Finite-size gap criteria for a 5-state chain with a matrix-product ground state

On an infinite chain with the states |0⟩, |1⟩, |2⟩, |3⟩, |4⟩, Ω has amplitudes ⋯A(s₁)A(s₂)⋯, where
A(0) = [[0,0,0], [1,0,0], [0,1,0]]
A(1) = [[1,0,0], [0,1,0], [0,0,0]]
A(2) = [[0,1,0], [0,0,0], [1,0,0]]
A(3) = [[0,0,0], [0,0,0], [0,0,1]]
A(4) = [[0,0,1], [1,0,0], [0,0,0]]
In H = Σhᵢ, each h projects 2 adjacent sites on the kernel of their density matrix in Ω. Bound the bulk gap Δ.

All bounds are rounded outwards (lower ones down, upper ones up). The percentage width comes from the printed bounds, as does the percentage after “at least”, which is rounded down.

The entries of A(s₁)A(s₂) give the 2-site states that occur in Ω:
(1,1): |11⟩ + |20⟩ + |24⟩ + |42⟩
(1,2): |12⟩ + |21⟩ + |40⟩
(1,3): |14⟩ + |43⟩
(2,1): |01⟩ + |10⟩ + |14⟩ + |41⟩
(2,2): |02⟩ + |11⟩ + |42⟩
(2,3): |04⟩ + |44⟩
(3,1): |00⟩ + |04⟩ + |21⟩ + |32⟩
(3,2): |01⟩ + |22⟩ + |30⟩
(3,3): |24⟩ + |33⟩
They span 9 of 25 dimensions. Products of length 2 span all 3×3 matrices and 3 sites have exactly 9 zero-energy states. So on any longer stretch those differ only by their end indices, and Ω is the infinite chain's only one. The range of h is the orthogonal complement, spanned by these orthogonal vectors (squared norms in brackets):
φ₁ = |03⟩ (1); φ₂ = |13⟩ (1); φ₃ = |23⟩ (1); φ₄ = |31⟩ (1); φ₅ = |34⟩ (1)
φ₆ = |00⟩ − |32⟩ (2); φ₇ = |12⟩ − |40⟩ (2); φ₈ = |00⟩ + |12⟩ − 2|21⟩ + |32⟩ + |40⟩ (8); φ₉ = 3|00⟩ − 8|04⟩ − |12⟩ + 2|21⟩ + 3|32⟩ − |40⟩ + 8|44⟩ (152)
φ₁₀ = |10⟩ − |41⟩ (2); φ₁₁ = |22⟩ − |30⟩ (2); φ₁₂ = 2|01⟩ − |10⟩ − |22⟩ − |30⟩ − |41⟩ (8); φ₁₃ = 2|01⟩ + 3|10⟩ − 8|14⟩ − |22⟩ − |30⟩ + 3|41⟩ + 8|43⟩ (152)
φ₁₄ = |11⟩ − |42⟩ (2); φ₁₅ = |20⟩ − |24⟩ + |33⟩ (3); φ₁₆ = 6|02⟩ − 3|11⟩ + 4|20⟩ + 2|24⟩ − 2|33⟩ − 3|42⟩ (78)

H² is H plus anticommutators, and only those of overlapping terms can be negative. Projectors obey {h₁,h₂} ≥ −c(h₁ + h₂), where c² is the largest eigenvalue x < 1 of h₁h₂. Its distinct blocks with such an x above 0:
On the 38 states connected to |000⟩ h₁ and h₂ have ranks 23 and 23; x = 0.781
On the 40 states connected to |001⟩ h₁ and h₂ have ranks 25 and 25; x = 0.854
On the 40 states connected to |002⟩ h₁ and h₂ have ranks 25 and 25; x = 0.854
So c ≤ 0.925: H² ≥ (1 − 2c)H has coefficient −0.85 and fails.

Finite-size criteria. Let εₘ be the least nonzero level of m consecutive terms. Here ε₃ ≥ 0.0767, so for weights wⱼ the translates of (Σwⱼhⱼ)² sum to at least ε₃(Σwⱼ)²H/3, by Cauchy–Schwarz. That sum counts the products of terms n apart with weight qₙ = Σwⱼwⱼ₊ₙ. Compared with q₁H², it lacks only products of commuting terms, which are ≥ 0, and h² = h bounds its excess.
Knabe's flat weights: w = (1, 1, 1), q = (3, 2, 1), so 2H² + H ≥ (3²/3)·0.0767H, which is empty unless ε₃ > 1/3.
Gosset and Mozgunov's j(m + 1 − j): w = (3, 4, 3), q = (34, 24, 9), so 24H² + 10H ≥ (10²/3)·0.0767H, which is empty unless ε₃ > 3/10.

The transfer map E(X) = ΣA(s)XA(s)ᵀ is [[1,1,1], [2,1,0], [1,1,1]] on X₁₁,X₂₂,X₃₃ and [[1,0,1], [1,0,0], [1,0,0]] on X₁₂,X₂₃,X₃₁ (likewise transposed). From x⁴(x − 3)(x² − x − 1)² = 0 its top eigenvalue is λ = 3, with left eigenvector L = diag(4, 3, 2) and right R = diag(1, 1, 1). The next in modulus is 1.62, so the correlation length is 1.62.

Upper bound. Superpose, with phases zˣ = e^(ikx), the states in which site x has B in place of A, where B(0) = 3e₁₁, B(1) = 2e₁₂ + e₂₃ + e₃₁, B(2) = 0, B(3) = 0, B(4) = 4e₁₁ + e₃₃ in matrix units eᵢⱼ. A term of H feels only the copies with B under it, and each φ with N ≠ 0 contributes:
φ | N = ⟨φ|BA + zAB⟩ | tr(N†LNR)/‖φ‖²
φ₂ | e₂₃ | 3
φ₄ | ze₃₁ | 2
φ₅ | ze₃₃ | 2
φ₆ | 3ze₂₁ | 27/2
φ₇ | (1−3z)e₂₁ | 15 − 9 cos k
φ₈ | −2ze₁₃ + (1+6z)e₂₁ + (2−4z)e₃₂ | 167/8 + (1/2) cos k
φ₉ | (8+10z)e₁₃ + (−1+6z)e₂₁ + (−2+4z)e₃₂ | 807/152 + (143/38) cos k
φ₁₀ | (−2+2z)e₁₁ + (1−2z)e₂₂ | 47/2 − 22 cos k
φ₁₂ | −4ze₁₁ + (−1+2z)e₂₂ + 2ze₃₃ | 87/8 − (3/2) cos k
φ₁₃ | (8−20z)e₁₁ + (3+10z)e₂₂ + 2ze₃₃ | 2191/152 − (275/38) cos k
φ₁₄ | (−2+2z)e₁₂ + ze₂₃ | 35/2 − 16 cos k
φ₁₅ | −ze₃₁ | 2/3
φ₁₆ | −6ze₁₂ − 3ze₂₃ + (−6+20z)e₃₁ | 1043/78 − (80/13) cos k
The sum 35077/247 − (14234/247) cos k, over λ²tr(LR) = 81, is the energy per site: 1097/1053 at k = 0. Copies 0,1,2,3 sites apart overlap by 41/9, 104/81, 259/243, 41/81, and the Fourier sum of all overlaps is the squared norm per site, 1553/135. So Δ ≤ 0.0906. The single mode Σₓe^(ikx)(Oₓ − ⟨O⟩)Ω with O = |4⟩⟨1| and k = 0 gives 0.412. Optimizing B on 1, 2, 3 sites (36, 180, 900 parameters, 7 s) gives Δ ≤ 0.0842, 0.0712, 0.0696 at k = 0.

The lower bounds from each length follow, but no length makes a finite-size criterion positive. A semidefinite program also finds a γ for which H² − γH splits into positive m-term pieces and positive distant products, so Δ ≥ γ.
m | largest matrix | εₘ ≥ | unknowns in the program | γ | seconds
2 | 40 | 0.0758 | 31 | fails (≈ −0.54) | 0.07
3 | 208 | 0.0767 | 2043 | 0.0242 | 5

So 0.0242 ≤ Δ ≤ 0.0696, a width of 65% of the upper bound. The level ε₃ exceeds Δ by at least 10%.